Do 4dπ and 4fπ cross in NHe⁸⁺?

An electron in ℝ³ has H = −½Δ − 7/r_A − 2/r_B in atomic units, with A and B fixed R apart. In ξ = (r_A+r_B)/R and η = (r_B−r_A)/R, the level 4dπ has axial angular momentum m = 1, one node in ξ and one node in η, and 4fπ has m = 1, no node in ξ and 2 nodes in η (the names are those of the united atom). Are their energies E(R) ever equal?

Bounds are rounded outwards (lower ones down, upper ones up). The column "apart by at least" and the percentage come from the printed bounds.

4dπ starts from charge 9's 4d as −81/32 − (27/160)R². 3pπ and 4dπ never cross, so at large R they end at −49/18 (n = 3 on A) and −49/32 (n = 4 on A), 4dπ with parabolic numbers n₁ = 1, n₂ = 1. There it is about −49/32 − 2/R.
4fπ starts from charge 9's 4f as −81/32 − 0.08438R². 2pπ, 3dπ and 4fπ never cross, so at large R they end at −49/8 (n = 2 on A), −49/18 (n = 3 on A) and −49/32 (n = 4 on A), 4fπ with parabolic numbers n₁ = 0, n₂ = 2. There it is about −49/32 − 2/R − 24/(7R²).
These series put 4dπ lower at small R and 4fπ lower at large R.

With E = −2p²/R², 2r_Ar_B(H−E) is the sum of X = −∂(ξ²−1)∂ + 1/(ξ²−1) + p²(ξ²−1) − 9Rξ on ξ > 1 and Y = −∂(1−η²)∂ + 1/(1−η²) + p²(1−η²) − 5Rη on |η| < 1. 4dπ pairs X's second eigenvalue α with Y's second β, and 4fπ the lowest with the third. As α + β grows with p and vanishes at the level, a level is above a trial energy exactly when its α + β > 0 there. On Laguerre and Legendre series, X and Y are diagonal plus a sum of squares. Dropping the squares beyond a cut gives exact floors under α and β, and zeroing the coefficients beyond it gives ceilings.
At R = 0.4 and p = 0.4515, 4dπ has α ≤ −6.167 and β ≤ 6.163, so α + β ≤ −0.004; 4fπ has α ≥ −12.13 and β ≥ 12.14, so α + β ≥ 0.01. So 4dπ < −2(0.4515/0.4)² < 4fπ.
At R = 0.6 and p = 0.6785, 4dπ has α ≥ −6.35 and β ≥ 6.36, so α + β ≥ 0.01; 4fπ has α ≤ −12.341 and β ≤ 12.321, so α + β ≤ −0.02. So 4fπ < −2(0.6785/0.6)² < 4dπ.
Hence they cross between 0.4 and 0.6. At 0.6, cuts at N Laguerre and L Legendre terms give:
N | L | 4fπ | 4dπ | apart by at least | time
3 | 4 | [−2.617, −2.557] | [−2.598, −2.537] | overlap | 6 ms
4 | 6 | [−2.56147, −2.56141] | [−2.55389, −2.55351] | 0.00752 | 6 ms

Bisecting [0.4, 0.6], with cuts that enclose each level to 1/30 of their difference before rounding:
R | 4dπ | 4fπ | lower | N, L (each the larger of the two levels')
0.5 | [−2.5534, −2.5532] | [−2.5524, −2.5522] | 4dπ | 6, 6
0.55 | [−2.5541, −2.5540] | [−2.5567, −2.5566] | 4fπ | 5, 6
0.52 | [−2.55370, −2.55368] | [−2.55401, −2.55399] | 4fπ | 6, 6
0.51 | [−2.55351, −2.55349] | [−2.55315, −2.55313] | 4dπ | 6, 6
0.515 | [−2.553604, −2.553602] | [−2.553568, −2.553566] | 4dπ | 8, 7
0.518 | [−2.55366, −2.55365] | [−2.55383, −2.55382] | 4fπ | 7, 7
0.516 | [−2.553622, −2.553621] | [−2.553654, −2.553652] | 4fπ | 8, 7
A crossing lies in [0.515, 0.516], a range of 0.19%. The product RE falls as R grows, by the virial theorem, so the energy there is between 0.516×(−2.5537)/0.515 ≥ −2.559 and 0.515×(−2.5536)/0.516 ≤ −2.548, using long cuts for 4dπ's floor at 0.516 and its ceiling at 0.515.

There, uncertified, 4dπ has kinetic energy 2.563, ⟨ξ⟩ = 4.49 and ⟨η⟩ = −0.05 in its eigenfunctions of X and Y, and 4fπ has 2.598, 5.99 and −0.04, so the slopes differ by 0.035/0.515 ≈ 0.068. Both have m = 1, yet the non-crossing rule fails, because α is a further conserved quantity: about −6.27 for 4dπ and −12.2 for 4fπ.

Since RE falls, on a stretch [x, y] the difference 4dπ − 4fπ is at least (y × 4dπ's floor at y − x × 4fπ's ceiling at x)/y:
on [1.145, 1.2], (1.145×2.63 − 1.2×2.48)/1.2 ≥ 0.0294;
on [1.099, 1.145], (1.099×2.62 − 1.145×2.49)/1.145 ≥ 0.0247;
on [1.059, 1.099], (1.059×2.61 − 1.099×2.5)/1.099 ≥ 0.0150;
on [1.024, 1.059], (1.024×2.61 − 1.059×2.51)/1.059 ≥ 0.0137;
on [0.994, 1.024], (0.994×2.6 − 1.024×2.52)/1.024 ≥ 0.00382;
on [0.967, 0.994], (0.967×2.605 − 0.994×2.516)/0.994 ≥ 0.0182;
on [0.943, 0.967], (0.943×2.602 − 0.967×2.521)/0.967 ≥ 0.0164;
on [0.6, 0.6014], (0.6×2.5614 − 0.6014×2.5538)/0.6014 ≥ 0.00163.
With 63 more such stretches, not shown, that excludes a crossing from 0.6 to 1.2.